14 particles with the logarithmic repulsion −ln r in a periodic 2D cell

14 identical classical particles lie in a periodic cell of area 14, which is a 1 : 2 rectangle. They and their images interact by v(r) = −ln r, in a uniform neutralizing background. Enclose e₀, the least value of the energy per particle e.

Bounds, including those on the frustration, are rounded outwards (lower ones down, upper ones up). Gaps come from the printed bounds.

The edges are 2.646, 5.292, and the wave exp(2πik·x) with indices (n₁ n₂) has k² = q/28, where q = 4n₁² + n₂². Take Ewald's split v = s + w with s = ½E₁(πr²), and let a hat denote the Fourier transform. Then e = b + ½ Σ s(r) + ½ Σ m ŵ(k). The first sum is over a particle's partners and images, averaged over particles, and the second over k ≠ 0, with m = |Σ exp(2πik·x)|²/196. The constant is b = [−ŝ(0) − w(0)]/2 = −0.6804863877. Both sums are nonnegative, so e₀ ≥ −0.6805.

A Bravais lattice fits if its reciprocal basis has integer indices with determinant ±14. The best found are:
basis | q | first three r (partners) | ½ Σ s | ½ Σ m ŵ | e, at most
(1 5) (2 −4) | 29, 32 | 1.018 (2), 1.069 (2), 1.15 (2) | 0.009430695 | 0.011678351 | −0.659377341
(2 3) (2 −4) | 25, 32 | 0.945 (2), 1.069 (2), 1.323 (2) | 0.01185 | 0.01505 | −0.65358
(2 2) (2 −5) | 20, 41 | 0.845 (2), 1.21 (2), 1.323 (2) | 0.0188 | 0.0251 | −0.6365
(1 4) (3 −2) | 20, 40 | 0.845 (2), 1.195 (2), 1.363 (2) | 0.0188 | 0.0252 | −0.6364
None of 304 numerical descents beats the first.

Following Delsarte and Yudin, move a function g(x) = Σ g_k cos(2πk·x)/14 from the first sum to the second. Both stay nonnegative if g lies below s summed over images and g_k ≥ −ŵ(k), and the bound rises by [g₀ − g(0)]/2. Linear programs find g, and Taylor bounds on boxes prove the inequality. Gaps are relative to the 0.0211 between b and the upper bound. Unused waves have g_k = 0, so their ½ Σ m ŵ is dropped, which is listed for the best trial on the same scale. The relaxed (dual) optimum can give an unused wave an impossible m ≤ −0.002, and the first with k² < 5.5 is named.
q up to | waves | lower bound | gap | dropped | violated | seconds
9 | 16 | −0.6761 | 79% | 55% | m(1 3) = −0.60 | 0.2
17 | 28 | −0.6721 | 60% | 55% | m(1 4) = −0.24 | 0.1
29 | 46 | −0.66782 | 40% | 27% | m(3 3) = −0.30 | 0.3
61 | 92 | −0.6594099 | 0.15% | under 0.1% | m(0 8) = −0.051 | 0.3 (second of two passes)
89 | 142 | −0.659378271 | 0.0044% | under 0.1% | – | 0.2 (second of two passes)
137 | 216 | −0.659377365 | 0.00011% | under 0.1% | – | 0.2 (second of two passes)
So −0.659377365 ≤ e₀ ≤ −0.659377341. The smallest gaps also reflect the solver's tolerance, which tightens from row to row.

Some waves of the best certificate, with m averaged over those related by symmetry (uncertified; 0 means zero within the solvers' tolerance):
indices | number | q | k | ŵ | ŵ + g_k | m, relaxed | m, trial
(0 1) | 2 | 1 | 0.189 | 3.98 | 3.97 | 0 | 0
(0 2) | 2 | 4 | 0.378 | 0.711 | 0.692 | 0 | 0
(1 0) | 2 | 4 | 0.378 | 0.711 | 0.690 | 0 | 0
(1 3) | 4 | 13 | 0.681 | 0.0797 | 0.0581 | 0 | 0
(0 4) | 2 | 16 | 0.756 | 0.0463 | 0.0306 | 0 | 0
(2 0) | 2 | 16 | 0.756 | 0.0463 | 0.0213 | 0 | 0
(2 1) | 4 | 17 | 0.779 | 0.0389 | 0.0158 | 0 | 0
(1 4) | 4 | 20 | 0.845 | 0.0236 | 0.00884 | 0 | 0
(2 2) | 4 | 20 | 0.845 | 0.0236 | 0.00518 | 0 | 0
(0 5) | 2 | 25 | 0.945 | 0.0108 | 0.0020 | 0 | 0
(2 3) | 4 | 25 | 0.945 | 0.0108 | 3.0×10⁻⁶ | 0 | 0
(1 5) | 4 | 29 | 1.018 | 0.00594 | 0 | 0.50 | 0.50
(2 4) | 4 | 32 | 1.069 | 0.00384 | 0 | 0.50 | 0.50
(0 6) | 2 | 36 | 1.134 | 0.00218 | 4.9×10⁻⁶ | 0 | 0
(3 0) | 2 | 36 | 1.134 | 0.00218 | 5.2×10⁻⁶ | 0 | 0
(3 1) | 4 | 37 | 1.150 | 0.00190 | 0 | 0.50 | 0.50
(1 6) | 4 | 40 | 1.195 | 0.00125 | 6.3×10⁻⁶ | 0 | 0
(3 2) | 4 | 40 | 1.195 | 0.00125 | 3.1×10⁻⁶ | 0 | 0
(2 5) | 4 | 41 | 1.210 | 0.00109 | 5.1×10⁻⁶ | 0 | 0
(3 3) | 4 | 45 | 1.268 | 0.000635 | 0.00054 | 0 | 0

The infinite triangular crystal has e = −0.660558714. This cell provably frustrates it, by between 0.00118 and 0.00119 per particle.